A moment hierarchy for Cr₈ as an open chain of 8

All 8 sites are Cr³⁺ (s = 3/2). H = Σ J Sᵢ·Sⱼ over 7 bonds (model values, cm⁻¹):
J = 12 on 1–2, 2–3, 3–4, 4–5, 5–6, 6–7, 7–8
It has 65,536 states and 2 site symmetries. Enclose its ground-state energy E₀.

Bounds are rounded outwards (lower ones down, upper ones up). Gaps and percentages come from the printed bounds.

Luttinger–Tisza. As a matrix, J + diag(μ) ⪰ 0 for μ = 12 on {1,8} and 24 on {2…7}. Then H + ½Σ μSᵢ² is a sum of squares, and E₀ ≥ −½Σ μ s(s+1) = −½(2×12×3.75 + 6×24×3.75) ≥ −315.00. With s² instead, unentangled states have ⟨H⟩ ≥ −189.00.

Or split H into solvable pieces and their symmetry images, and add up the minima. S(A) sums the spins on the sites A:
  12 S₂·S(1,3) ≥ −12×(3/2)×(3 + 1) = −72; likewise S₇·S(6,8)
  6 S₄·S(3,5) ≥ −6×(3/2)×(3 + 1) = −36; likewise S₅·S(4,6)
  6 S₃·S₄ ≥ −6×(3/2)×(3/2 + 1) = −22.5; likewise S₅·S₆
Pairs in several pieces get their full J: 2×6 = 12 on 3–4, 4–5 (and pairs equivalent by symmetry). So E₀ ≥ −2×72 − 2×36 − 2×22.5 = −261. Luttinger–Tisza's optimum would make 12 S₂·S(1,3) ≈ −90, below its minimum.

From above, couple spins of sizes a and b to c (a ⊗ b → c), step by step. In a coupled state Sᵢ acts as gᵢS(A) (projection theorem), with g = 1 at first. Joining A to B adds the energy K times the product S(A)·S(B), where K = Σ J gᵢgⱼ over the bonds between them:
  Align S(1,3) to 3: g = 1/2.
  Align S(6,8) to 3: g = 1/2.
  S(6,8) with S₇, 3 ⊗ 3/2 → 3/2: product (3.75 − 12 − 3.75)/2 = −6, K = 2×12×(1/2) = 12, energy −72; g scales by (12 − 6)/3.75 = 8/5 and −3/5.
  S(1,3) with S₂, 3 ⊗ 3/2 → 3/2: product (3.75 − 12 − 3.75)/2 = −6, K = 2×12×(1/2) = 12, energy −72; g scales by (12 − 6)/3.75 = 8/5 and −3/5.
  S(1,2,3) with S₅, 3/2 ⊗ 3/2 → 3: product (12 − 3.75 − 3.75)/2 = 2.25, K = 0, energy 0; g scales by 1/2 and 1/2.
  S₄ with S(6,7,8), 3/2 ⊗ 3/2 → 3: product (12 − 3.75 − 3.75)/2 = 2.25, K = 0, energy 0; g scales by 1/2 and 1/2.
  S(1,2,3,5) with S(4,6,7,8), 3 ⊗ 3 → 0: product (0 − 12 − 12)/2 = −12, K = 2×12×(2/5)×(1/2) + 12×(1/2)×(1/2) = 7.8, energy −93.6.
So E₀ ≤ −2×72 − 93.6 = −237.6, with S = 0.

Matrix-product states of spin 0 keeping 10 and 30 multiplets (0.5 s) certify E₀ ≤ −244.47 and −244.47. From below, minimize ⟨H⟩ over moments that obey ⟨O†O⟩ ≥ 0 for O in a growing span of operators, and two commutator conditions that any ground state meets. Quadratics are Sᵢ·Sⱼ, Sᵢ×Sⱼ and the symmetric traceless tensors SᵢᵃSⱼᵇ (also with i = j). Gaps are relative to the best trial energy, −244.47:
  the identity and the 8 spins, which is Luttinger–Tisza with the best μ (16 moments, <0.1 s): E₀ ≥ −315.00, gap 29%
  + quadratics on the 7 bonds (83 moments, <0.1 s): E₀ ≥ −247.97, gap 1.4%
  + quadratics on 13 pairs within distance 2 (147 moments, <0.1 s): E₀ ≥ −246.54, gap 0.85%
  + quadratics on all 28 pairs (230 moments, 0.3 s): E₀ ≥ −245.50, gap 0.42%
  + ⟨[H, Sᵢ·Sⱼ×Sₖ]⟩ = 0 (230 moments, 0.3 s): E₀ ≥ −245.39, gap 0.38%
  + ⟨[O†, [H, O]]⟩ ≥ 0 (230 moments, 0.9 s): E₀ ≥ −245.09, gap 0.25%
  + Sᵢ(Sⱼ·Sₖ) and Sᵢ·Sⱼ×Sₖ on connected sites (432 moments, 1 s): E₀ ≥ −244.60, gap 0.053%
So −30.575 ≤ E₀/8 ≤ −30.558. Entanglement gains at least −189 + 244.47 = 55.47 cm⁻¹, and the enclosure's width, 0.13, is 0.23% of that.

The quadratics gain 69.5 in reaching −245.50. That bound falls to −248.97 (5% of the gain lost) without Sᵢ·Sⱼ, falls to −282.37 (53% of the gain lost) without Sᵢ×Sⱼ and falls to −245.62 (under 1% of the gain lost) without the tensors.

Uncertified mean ⟨Sᵢ·Sⱼ⟩ in the last relaxation (trial state in brackets), for 19 of the 28 pairs:
  distance 1: −3.20 (−3.20) on 2 pairs like 1–2, −2.68 (−2.67) on 2 pairs like 2–3, −2.94 (−2.93) on 2 pairs like 3–4, −2.74 (−2.75) on 4–5
  distance 2: 2.10 (2.11) on 2 pairs like 1–3, 1.89 (1.89) on 2 pairs like 2–4, 1.93 (1.94) on 2 pairs like 3–5
  distance 3: −2.04 (−2.04) on 2 pairs like 1–4
  distance 4: 1.70 (1.71) on 2 pairs like 1–5
  distance 5: −1.81 (−1.83) on 2 pairs like 1–6
The pieces' gap of 6.8% arises as the trial state's unrounded correlations give 12 S₂·S(1,3) ≈ −70.5 against −72, 6 S₄·S(3,5) ≈ −34.1 against −36 and 6 S₃·S₄ ≈ −17.6 against −22.5.

With ⟨H⟩ at most the trial energy, quadratics and commutators certify that in any ground state ⟨Sᵢ·Sⱼ⟩, averaged over the 2 pairs like 2–3, is in [−2.75, −2.59], below the unentangled limit −2.25. Likewise S(S+1) ≤ 0.8, so the total spin is 0. As no loop is frustrated, Lieb–Mattis agrees.